Temple's inequality for the quantum Fredrickson–Andersen model on an open chain of three sites

The bonds ⟨ij⟩ are 1–2, 2–3. Each site is 0 or 1 (excited, at energy δ), and at least one is excited. A site flips with amplitude −g times its number of excited neighbours. Enclose the lowest eigenvalue E₀ for
  (a) g = 1; δ = 1
  (b) g = 1; δ = −4 on site 2 and 4 elsewhere
  (c) g = 2; δ = 3

Bounds on energies and overlaps are rounded outwards (lower ones down, upper ones up). Percentages come from the rounded numbers as printed.

(a) No off-diagonal element is positive, so by Perron–Frobenius some ground state is nonnegative and has every symmetry. Up to the site permutation (1 3), the amplitudes (with their weights) are ψ₁ on 100 (2), ψ₂ on 010 (1), ψ₃ on 110 (2), ψ₄ on 101 (1), ψ₅ on 111 (1). The weight w counts the configurations that share an amplitude. H is symmetric for the squared norm Σ wψ², and ⟨H⟩ = Σ wψ(Hψ)/Σ wψ². On the amplitudes, H acts as
  (Hψ)₁ = ψ₁ − ψ₃
  (Hψ)₂ = ψ₂ − 2ψ₃
  (Hψ)₃ = −ψ₁ − ψ₂ + 2ψ₃ − ψ₅
  (Hψ)₄ = 2ψ₄ − 2ψ₅
  (Hψ)₅ = −2ψ₃ − 2ψ₄ + 3ψ₅

Delete row and column 3. What is left maps (1, 1, 5, 4) to (1, 1, 2, 2), so none of its levels is below the smallest entry-by-entry ratio of the second vector to the first (Barta). By interlacing, the second level of these equations is at least β = 2/5. Then ⟨(H − E₀)(H − β)⟩ ≥ 0 gives E₀ ≥ ⟨H⟩ − σ²/(β − ⟨H⟩), for a state of variance σ² with ⟨H⟩ < β (Temple), while E₀ ≤ ⟨H⟩.

ψ = (2, 4, 3, 2, 3) has Hψ = (−1, −2, −3, −2, −1), and
  ⟨ψ|ψ⟩ = 8 + 16 + 18 + 4 + 9 = 55
  ⟨ψ|Hψ⟩ = −4 − 8 − 18 − 4 − 3 = −37
  ⟨Hψ|Hψ⟩ = 2 + 4 + 18 + 4 + 1 = 29
So ⟨H⟩ = −37/55 ≤ −0.6727 and σ² = 29/55 − (37/55)² ≈ 0.0747. In terms of the three sums, Temple's bound is (β⟨ψ|Hψ⟩ − ⟨Hψ|Hψ⟩)/(β⟨ψ|ψ⟩ − ⟨ψ|Hψ⟩), so E₀ ≥ [(2/5)·(−37) − 29]/[(2/5)·55 + 37] = −219/295 ≥ −0.7424.

ψ = (7, 14, 12, 8, 11) has Hψ = (−5, −10, −8, −6, −7), and
  ⟨ψ|ψ⟩ = 98 + 196 + 288 + 64 + 121 = 767
  ⟨ψ|Hψ⟩ = −70 − 140 − 192 − 48 − 77 = −527
  ⟨Hψ|Hψ⟩ = 50 + 100 + 128 + 36 + 49 = 363
So ⟨H⟩ = −527/767 ≤ −0.6870 and σ² = 363/767 − (527/767)² ≈ 0.0012. Then E₀ ≥ [(2/5)·(−527) − 363]/[(2/5)·767 + 527] = −2869/4169 ≥ −0.6882. This state's squared overlap with the ground state is at least (β − ⟨H⟩)/(β − E₀) (Eckart), and so by the lower bound at least 0.998.

Hence −0.6882 ≤ E₀ ≤ −0.6870, a gap of 0.071% of the trial energy's depth below the best unsymmetrized configuration (at 1). Numerically (uncertified) E₀ ≈ −0.68740, so the lower bound has 67% of the slack.

(b) Now
  (Hψ)₁ = 4ψ₁ − ψ₃
  (Hψ)₂ = −4ψ₂ − 2ψ₃
  (Hψ)₃ = −ψ₁ − ψ₂ − ψ₅
  (Hψ)₄ = 8ψ₄ − 2ψ₅
  (Hψ)₅ = −2ψ₃ − 2ψ₄ + 4ψ₅

Delete row and column 2. What is left maps (1, 3, 1, 2) to (1, −3, 4, 0), so β = −1.

ψ = (0, 4, 1, 0, 0) has Hψ = (−1, −18, −4, 0, −2), and
  ⟨ψ|ψ⟩ = 16 + 2 = 18
  ⟨ψ|Hψ⟩ = −72 − 8 = −80
  ⟨Hψ|Hψ⟩ = 2 + 324 + 32 + 4 = 362
So ⟨H⟩ = −80/18 = −40/9 ≤ −4.4444 and σ² = 362/18 − (80/18)² ≈ 0.3580. Then E₀ ≥ [80 − 362]/[−18 + 80] = −141/31 ≥ −4.5484.

ψ = (0, 16, 4, 0, 1) has Hψ = (−4, −72, −17, −2, −4), and
  ⟨ψ|ψ⟩ = 256 + 32 + 1 = 289
  ⟨ψ|Hψ⟩ = −1152 − 136 − 4 = −1292
  ⟨Hψ|Hψ⟩ = 32 + 5184 + 578 + 4 + 16 = 5814
So ⟨H⟩ = −1292/289 = −76/17 ≤ −4.4705 and σ² = 5814/289 − (1292/289)² ≈ 0.1315. Then E₀ ≥ [1292 − 5814]/[−289 + 1292] = −266/59 ≥ −4.5085. This state's squared overlap with the ground state is at least 0.989.

Hence −4.5085 ≤ E₀ ≤ −4.4705, a gap of 8.1% of the trial energy's depth below the best unsymmetrized configuration (at −4). Numerically E₀ ≈ −4.4852, so the lower bound has 61% of the slack.

(c) Now
  (Hψ)₁ = 3ψ₁ − 2ψ₃
  (Hψ)₂ = 3ψ₂ − 4ψ₃
  (Hψ)₃ = −2ψ₁ − 2ψ₂ + 6ψ₃ − 2ψ₅
  (Hψ)₄ = 6ψ₄ − 4ψ₅
  (Hψ)₅ = −4ψ₃ − 4ψ₄ + 9ψ₅

Delete row and column 3. What is left maps (1, 1, 3, 2) to (3, 3, 10, 6), so β = 3.

ψ = (2, 4, 3, 1, 2) has Hψ = (0, 0, 2, −2, 2), and
  ⟨ψ|ψ⟩ = 8 + 16 + 18 + 1 + 4 = 47
  ⟨ψ|Hψ⟩ = 12 − 2 + 4 = 14
  ⟨Hψ|Hψ⟩ = 8 + 4 + 4 = 16
So ⟨H⟩ = 14/47 ≤ 0.2979 and σ² = 16/47 − (14/47)² ≈ 0.2517. Then E₀ ≥ [3·14 − 16]/[3·47 − 14] = 26/127 ≥ 0.2047.

ψ = (8, 16, 11, 5, 7) has Hψ = (2, 4, 4, 2, −1), and
  ⟨ψ|ψ⟩ = 128 + 256 + 242 + 25 + 49 = 700
  ⟨ψ|Hψ⟩ = 32 + 64 + 88 + 10 − 7 = 187
  ⟨Hψ|Hψ⟩ = 8 + 16 + 32 + 4 + 1 = 61
So ⟨H⟩ = 187/700 ≤ 0.2672 and σ² = 61/700 − (187/700)² ≈ 0.0158. Then E₀ ≥ [3·187 − 61]/[3·700 − 187] = 500/1913 ≥ 0.2613. This state's squared overlap with the ground state is at least 0.997.

Hence 0.2613 ≤ E₀ ≤ 0.2672, a gap of 0.22% of the trial energy's depth below the best unsymmetrized configuration (at 3). Numerically E₀ ≈ 0.26561, so the lower bound has 73% of the slack.